A spin-4 Bose gas with collision energies 0, 4, 6, 2, 1: bounds for all particle numbers

N bosons of spin f = 4 share one spatial mode, so each has 9 states. With n_F the number of pairs of total spin F = 0, 2, 4, 6, 8,
H = 4 n₂ + 6 n₄ + 2 n₆ + n₈.
Bound the ground-state energy E_N for every N, and the energy per pair e = lim 2E_N/N².

After allowing for any numerical error, bounds are rounded outwards (lower ones down, upper ones up). Gaps and percentages come from the printed numbers.

The energy per pair is linear in the fractions x_F of pairs with each F, and any condensate bounds it from above. In one Zeeman state the x_F are squared Clebsch–Gordan coefficients, and the energies are about 1 for |4⟩, 1.467 for |3⟩, 2.828 for |2⟩, 2.761 for |1⟩ and 2.333 for |0⟩. The lowest has x = (0, 0, 0, 0, 1). Among all superpositions of two Zeeman states, the following have the two lowest interior minima. The state √p |3⟩ + √(1 − p) |2⟩ has (22/15) p² + (2022/715) (1 − p)² + (12/5) p(1 − p), which is at most 1.42914 at p = 0.859. The state √p |1⟩ + √(1 − p) |0⟩ has at most (8290/3003) p² + (7006/3003) (1 − p)² + 3.363304 p(1 − p), which is at most 2.08781 at p = 163/433. A search over all 9 amplitudes finds nothing below the best of these, so e ≤ 1.00000, with x ≈ (0, 0, 0, 0, 1.000).

For k = 1, …, 8, the rank-k multipole's square, N + 2 Σ R_k(F) n_F with the 6j symbol R_k(F) = 9{4 4 F; 4 4 k}, isn't negative. So G_k = Σ R_k(F) x_F ≥ −1/(N − 1), which tends to 0. Minimizing over the x_F under such conditions bounds e from below. Start from e ≥ 0 at x₀ = 1, and each time impose the violated one that gains most. Bounds come from the unrounded minima.
1. G₇ = (−1430 x₀ + 364 x₂ + 560 x₄ + 76 x₆ + x₈)/1430 is −1 there. Imposing G₇ ≥ 0 gives e ≥ 0.99930, at x₀ ≈ 0.001 and x₈ ≈ 0.999. In its place, G₅ (which was −1.0) would give 0.97278, G₃ (which was −1.0) would give 0.79710 and G₁ (which was −1.0) would give 0.55555.
All 8 now hold. As Σ x_F = 1,
4 x₂ + 6 x₄ + 2 x₆ + x₈ = 1430/1431 + (1430/1431) G₇ + (1310/477) x₂ + (6596/1431) x₄ + (452/477) x₆,
so for every N, (1430/1431) N(N − 1) − (1430/1431) N ≤ 2E_N ≤ N(N − 1).

Unrounded, the best condensate has G₁ ≈ 0.80, G₂ ≈ 0.51, G₃ ≈ 0.25, G₄ ≈ 0.098, G₅ ≈ 0.028, G₆ ≈ 0.0056, G₇ ≈ 0.00070, G₈ ≈ 4.1×10⁻⁵. Its excess of 0.0007 over 0.9993 comes from the certificate's terms (multiplier times value in the unrounded state), led by (1430/1431)·0.000699 for G₇ (100%).

Any q of the bosons have at least the q-particle ground energy, so that energy per pair also bounds e. It can be taken for the plain H, or after subtracting the best multiples of the G_k.
q | levels | e ≥, plain | e ≥, with G_k | gap | time
2 | 5 | 0.00000 | 0.99930 | 0.044% | <1 ms
3 | 13 | 0.99999 | 0.99999 | 0.00063% | 30 ms
4 | 33 | 0.99999 | 0.99999 | 0.00063% | 40 ms
6 | 151 | 0.99999 | 0.99999 | 0.00063% | 60 ms
8 | 526 | 0.99999 | 0.99999 | 0.00063% | 0.3 s
Gaps are shares of 13/5 − 1.00000, the gain over the mean pair energy. So 0.99999 ≤ e ≤ 1.00000, with the lower bound from the row q = 3, whose own certificate isn't printed.

At finite N, the bounds on E_N are:
N | ≥ (same certificate) | ≥ (linear program at this N) | ≤ (diagonalization) | ≤ (condensate)
6 | 11.9 | 11.9 | 15.0 | 15.0
8 | 23.9 | 23.9 | 28.0 | 28.0
9 | 31.4 | 31.4 | 36.0 | 36.0
12 | 59.9 | 59.9 | 66.0 | 66.0
16 | 111.9 | 111.9 | 120.0 | 120.0